Be³⁺ in a spherical cavity with a Robin wall: Temple and Lehmann bounds

In atomic units, H = −½∇² − 4/r acts in the 3D continuum region r < 2, with ∂ψ/∂r = −0.25ψ at r = 2. Enclose E, the lowest level with ℓ = 2. Levels are counted within that sector.

Bounds, including intermediate ones, are rounded outwards (lower ones down, upper ones up). Gaps and percentages come from the printed numbers.

If E < ρ ≤ E₂, the second level, then (H − E)(H − ρ) ≥ 0. That gives Temple's E ≥ ⟨H⟩ − variance/(ρ − ⟨H⟩) whenever ⟨H⟩ < ρ. A polynomial with one node whose local energy Hψ/ψ is proved to exceed 2.95 shows that E₂ does too. Rounding down, take ρ = 2.9.

Put r = 2x and write the radial function as r² f(x). On 0 < x < 1,
  Hf = [−x f″ − 6f′ − 16f]/(8x).
The measure is x⁶ dx, and f needs f′(1) = −(5/2)f(1). The first three basis functions are
  f₁ = 7 − 5x,  Hf₁ = −(41/4)/x + 10
  f₂ = 9x − 7x²,  Hf₂ = −(27/4)/x − 23/4 + 14x
  f₃ = 11x² − 9x³,  Hf₃ = −77/4 + 5x + 18x²
i, j | ⟨fᵢ, fⱼ⟩ | ⟨fᵢ, Hfⱼ⟩ | ⟨Hfᵢ, Hfⱼ⟩
1, 1 | 37/36 | −149/168 | 1901/1680
1, 2 | 67/72 | −1487/2016 | 4019/3360
2, 2 | 47/55 | −2867/5040 | 7187/5040
1, 3 | 419/495 | −179/288 | 841/672
2, 3 | 173/220 | −6947/15840 | 2087/1260
3, 3 | 19/26 | −1163/3960 | 1669/792

Alone, f₁ has ⟨H⟩ = −447/518 ≈ −0.86293 and variance 0.3563. Subtracting 0.3563/3.763 ≈ 0.09469 gives E ≥ −0.9577.
The 2×2 secular equation 56336ε² − 137784ε − 180367 = 0 has roots −0.94439 and 3.3902 (rounded up), so E ≤ −0.94439. Lehmann's vector, which maximizes the Temple bound, is near
  f = 3f₁ − f₂ = 21 − 24x + 7x²,
  Hf = −24/x + 143/4 − 14x,
with ⟨H⟩ = −28589/31332 ≈ −0.9125 and variance 0.1479. Subtracting 0.1479/3.813 ≈ 0.0388 gives E ≥ −0.9513.
The 3×3 secular equation ε³ − 13.00866ε² + 19.27766ε + 30.90312 ≈ 0 has roots −0.94982, 2.9576 and 11.001 (rounded up), so E ≤ −0.94982. Lehmann's vector is near
  f = 8f₁ − 7f₂ + 2f₃ = 56 − 103x + 71x² − 18x³,
  Hf = −(139/4)/x + 327/4 − 88x + 36x²,
with ⟨H⟩ ≈ −0.94641 and variance 0.01720. Subtracting 0.01720/3.846 ≈ 0.00447 gives E ≥ −0.95088.

More polynomials close the gap, which is given relative to Δ = E₂ − E ≈ 3.91:
functions | Ritz upper | Temple with Ritz's vector | Lehmann lower | gap/Δ | seconds
1 | −0.862 | −0.958 | −0.958 | 0.025 | 0.001
2 | −0.9443 | −0.9607 | −0.9511 | 0.0017 | 0.002
3 | −0.94982 | −0.95107 | −0.95083 | 2.6e-4 | 0.003
4 | −0.950024 | −0.950074 | −0.950064 | 1.0e-5 | 0.004
6 | −0.950029339 | −0.950029359 | −0.950029355 | 4.1e-9 | 0.007

At ρ = 2.9, raising the lower bound from −0.95083 to −0.950029355 closes 79% of the 3-function gap.

Local-energy bounds on the lowest level at four values of ℓ:
ℓ | lower | upper
0 | −8.0005 | −8.0004
1 | −2.2773 | −2.2772
2 | −0.9501 | −0.9500
3 | 0.3752 | 0.3753
So E lies above the lowest levels of ℓ = 0 and 1, and below every level of ℓ = 3.